Effective mass along ∇z from the ground state's density, in a tetragonal lattice with space group P4nc

In the infinite continuum, H = −∇² + (∇²√ρ)/√ρ has ground state √ρ, where

ρ = 1 − 0.25 C₁ − 0.5 C₂ − 0.25 C₃
C₁ = cos x cos z + cos y cos z
C₂ = sin 2z
C₃ = sin 2x sin y − sin x sin 2y

The coordinates are the phases of the reciprocal basis vectors, in which ∇² = ∂x² + ∂y² + 0.75∂z². For small k along ∇z the lowest band is φ|k|². Bound φ = m/m*, which is also a mean-field condensate's superfluid fraction at this density.

Bounds and percentage ranges are rounded outwards (lower limits down, upper ones up). Percentages come from the printed numbers.

For periodic u, the state √ρ exp(iκ(z + u)) has energy κ²J, where J = ⟨ρ|∇(z + u)|²⟩ is a mean over the cell. The best u is exact to order κ², so φ = min J/0.75. Subdividing the cell proves 0.08 ≤ ρ ≤ 1.92, so φ ≥ 0.08. By Cauchy–Schwarz, any conserved current also gives a lower bound. A uniform one gives φ ≥ 1/⟨1/ρ⟩ ≥ 0.72, and straight streamlines (Leggett) the mean of each line's harmonic mean, φ ≥ 0.79. At fixed z, ρ averages to 1 − 0.5 sin 2z, so the best u(z) gives the harmonic mean of that, φ ≤ 0.87.

Any u has a residual r = ∇·ρ∇(z + u), and correcting it would lower J by exactly ⟨r (−∇·ρ∇)⁻¹ r⟩. Replacing ρ there by its extremes puts the minimum between J − R/0.08 and J − R/1.92, where R = ⟨r (−∇²)⁻¹ r⟩. These ten waves are needed, with −∇²f = tf:

wave | t | mean square
f₁ = cos x sin z + cos y sin z | 1.75 | 1/2
f₂ = cos 2z | 3 | 1/2
f₃ = cos x cos z + cos y cos z | 1.75 | 1/2
f₄ = sin 2z | 3 | 1/2
f₅ = cos x cos y sin 2z | 5 | 1/8
f₆ = cos 2x sin 2z + cos 2y sin 2z | 7 | 1/2
f₇ = cos x cos 3z + cos y cos 3z | 7.75 | 1/2
f₈ = sin 2x sin y cos 2z − sin x sin 2y cos 2z | 8 | 1/4
f₉ = sin 3x sin y sin z − sin x sin 3y sin z | 10.75 | 1/4
f₁₀ = sin 4z | 12 | 1/2

∇z·∇C₁ = −0.75 f₁, ∇z·∇C₂ = 1.5 f₂ and ∇z·∇C₃ = 0. So u = 0 has r = 0.1875 f₁ − 0.75 f₂ and R = 0.1875²×(1/2)/1.75 + 0.75²×(1/2)/3 ≈ 0.1038, giving −0.73 ≤ φ ≤ 0.93, which gains nothing from below. Next vary u in f₁ and f₂.

−∇·(C₁∇f₁) = (3/4) f₄ + (5/2) f₅ + (7/8) f₆
−∇·(C₂∇f₁) = (1/8) f₃ − (13/8) f₇
−∇·(C₃∇f₁) = (15/8) f₉
−∇·(C₁∇f₂) = (3/4) f₃ + (9/4) f₇
−∇·(C₂∇f₂) = 3 f₁₀
−∇·(C₃∇f₂) = 3 f₈

With coefficients c₁ and c₂, J = 0.75 − 0.1875 c₁ + 0.75 c₂ + 0.875 c₁² + 1.5 c₂². Near its minimum, u = 0.11 f₁ − 0.25 f₂ has J ≈ 0.646 and
r = −0.005 f₁ − 0.04 f₃ + 0.020625 f₄ + 0.06875 f₅ + 0.0240625 f₆ − 0.23 f₇ − 0.1875 f₈ + 0.0515625 f₉ − 0.375 f₁₀.
Then R ≈ 0.0111 (its largest parts being 53% from f₁₀, 31% from f₇ and 9.9% from f₈), so 0.67 ≤ φ ≤ 0.86. The best u has the symmetry of ∇z·∇ρ, and all such waves up to a cutoff give:

symmetrized waves in u | J/0.75 ≤ | φ ≥ | φ ≤ | width/(1 − φ) | time
5 with t ≤ 3 | 0.87 | 0.68 | 0.86 | 113% | 1 ms
13 with t ≤ 7 | 0.87 | 0.68 | 0.86 | 113% | 1 ms
32 with t ≤ 13 | 0.845 | 0.811 | 0.844 | 21% | 1 ms
74 with t ≤ 23.75 | 0.843 | 0.827 | 0.842 | 9.4% | 2 ms
165 with t ≤ 41 | 0.8406 | 0.8377 | 0.8405 | 1.8% | 3 ms
368 with t ≤ 70.75 | 0.84019 | 0.83967 | 0.84017 | 0.31% | 8 ms

So 1.19023 ≤ m*/m ≤ 1.19095. The table's percentages take 1 − φ as 0.15983. Second order in ρ − 1 gives 1 − 0.1038/0.75, which is provably too high, by 13% to 14% of 1 − φ. Along ∇x, φ lies in [0.971, 0.973], so that direction is lighter.

Changing the modulation gives:

ρ | second order | certified φ
1 − 0.125 C₁ − 0.25 C₂ − 0.125 C₃ | 0.965 | [0.964, 0.965]
1 − 0.5 C₂ − 0.25 C₃ | 0.875 | [0.863, 0.864]
1 − 0.25 C₁ − 0.25 C₃ | 0.987 | [0.986, 0.987]
1 − 0.25 C₁ − 0.5 C₂ | 0.862 | [0.843, 0.844]